The head of the 1 ← 0 band of ⁸¹Br³⁵Cl

For the ¹Σ⁺ state of ⁸¹Br³⁵Cl, let ρ = r/(2.159 Å) > 0 be the scaled bond length and z = 1 − 1/ρ. At rotational quantum number J, in cm⁻¹,

H_J = 0.1481(−d²/dρ² + J(J + 1)/ρ²) + V, V = 319200z² − 454000z³ − 628000z⁴ − 1822000z⁵ + 32000000z⁶.

The constant B = 0.1481 belongs to the reduced mass 24.417 u. V was fitted to CCSD(T)/def2-TZVPP energies from 1.96 to 2.47 Å (rms error 2 cm⁻¹ about its unrounded minimum) and made to keep a single well outside that range; the rounded numbers define H_J.

Its eigenvalues are E(v, J), v = 0, 1, …. The R branch has lines R(J) = E(1, J + 1) − E(0, J). Find a J at which they stop rising and turn back, and prove it. All claims are about this model, not about experiment.

Bounds, including derived ones, are rounded outwards (lower ones down, upper ones up). Widths come from the rounded bounds, not all of which are printed.

An uncertified grid solution has rotational constants B₀ = 0.1477305 and B₁ = 0.1469833. With m = J + 1 the lines are then near 430.75 + 0.2947138m − 0.0007472m², highest at J ≈ 196.2. The centrifugal term −4Dm³, with D = 0.1481²/319200 = 6.87×10⁻⁸, moves this to 178.4, and the grid's own lines peak at J = 170. A proof needs opposite signs for

R(170) − R(169) = E(1, 171) − E(1, 170) − E(0, 170) + E(0, 169),
R(171) − R(170) = E(1, 172) − E(1, 171) − E(0, 171) + E(0, 170).

Upper bounds alone decide neither. Sharp lower bounds up to v = 1 need a rough one on v = 2. Sturm's theorem gives V ≥ 232000(z + 0.003)² − 8 on z < 1. This Kratzer potential has the exact levels 232000·1.003²·(1 − g/n²) − 8, with g = 232000/0.1481 = 1566509.12 and n = v + ½ + √(g + (J + ½)²). Hence E(2, 169) ≥ 5100 (n = 1265.527856), E(2, 170) ≥ 5148.5 (n = 1265.662446), E(2, 171) ≥ 5197.4 (n = 1265.797813) and E(2, 172) ≥ 5246.4 (n = 1265.933958).

At J = 171, the 2 functions ρ^(1424 + k) exp(−1400ρ), k = 0, 1, have Ritz values θ = 4501.793, 4910.108, rounded up. The residuals (H − θᵢ)φᵢ of the Ritz vectors have the Gram matrix

G ≈ [57.59, −8.924; −8.924, 225.7].

The distances to 5197.4 are d = 695.6, 287.3. Lehmann's lower bounds are the eigenvalues of the matrix form of Temple's formula,

θᵢδᵢⱼ − Gᵢⱼ/√(dᵢdⱼ) ≈ [4501.709, 0.020; 0.020, 4909.321],

namely E(0, 171) ≥ 4501.709 and E(1, 171) ≥ 4909.321.

The table's first two rows take their upper bounds from ρ^1424 to ρ^1425, times exp(−1400ρ), and each later row adds one power at either end. Widths of enclosures are relative to 2B = 0.2962, the spacing of lines near the band's origin. Bounds that are not printed are kept to 7 decimals. Lehmann's times leave out optimizing the Kratzer potential and the exponents.

lower bounds | width of E(0, 171) | width of E(1, 171) | R(170) − R(169) | R(171) − R(170) | time
Kratzer | 9180% | 24900% | [−101, 101] | [−101, 101] | 200 ms
Lehmann, 2 functions | 28% | 266% | [−0.9, 0.9] | [−0.9, 0.9] | 20 ms
Lehmann, 4 functions | 0.079% | 261% | [−0.8, 0.8] | [−0.8, 0.8] | 20 ms
Lehmann, 6 functions | 0.015% | 0.25% | [0.0001, 0.0017] | [−0.0020, −0.0003] | 20 ms
Lehmann, 8 functions | 3.4×10⁻⁵% | 0.011% | [0.000861, 0.000923] | [−0.001206, −0.001134] | 30 ms
Lehmann, 10 functions | 3.4×10⁻⁵% | 0.00014% | [0.0008935, 0.0008945] | [−0.0011689, −0.0011679] | 40 ms

Both signs are first decided with 6 functions. The last row gives

J | E(0, J) | E(1, J + 1) | R(J)
169 | [4403.7597599, 4403.7597600] | [4861.0599130, 4861.0599134] | [457.3001530, 457.3001535]
170 | [4452.6170315, 4452.6170316] | [4909.9180786, 4909.9180790] | [457.3010470, 457.3010475]
171 | [4501.7452333, 4501.7452334] | [4959.0451120, 4959.0451124] | [457.2998786, 457.2998791]

So the R branch of ⁸¹Br³⁵Cl turns back at J = 170, about 26.6 cm⁻¹ above the band's origin. The rigid estimate 196.2 is 26 lines too late, and the corrected one, 178.4, is 8 lines too late.

Gaps and ratios use the printed bounds unless stated. Intermediate decimals and uncertified values are each rounded from full precision, but the formula for the lines and both estimates of J use the printed constants.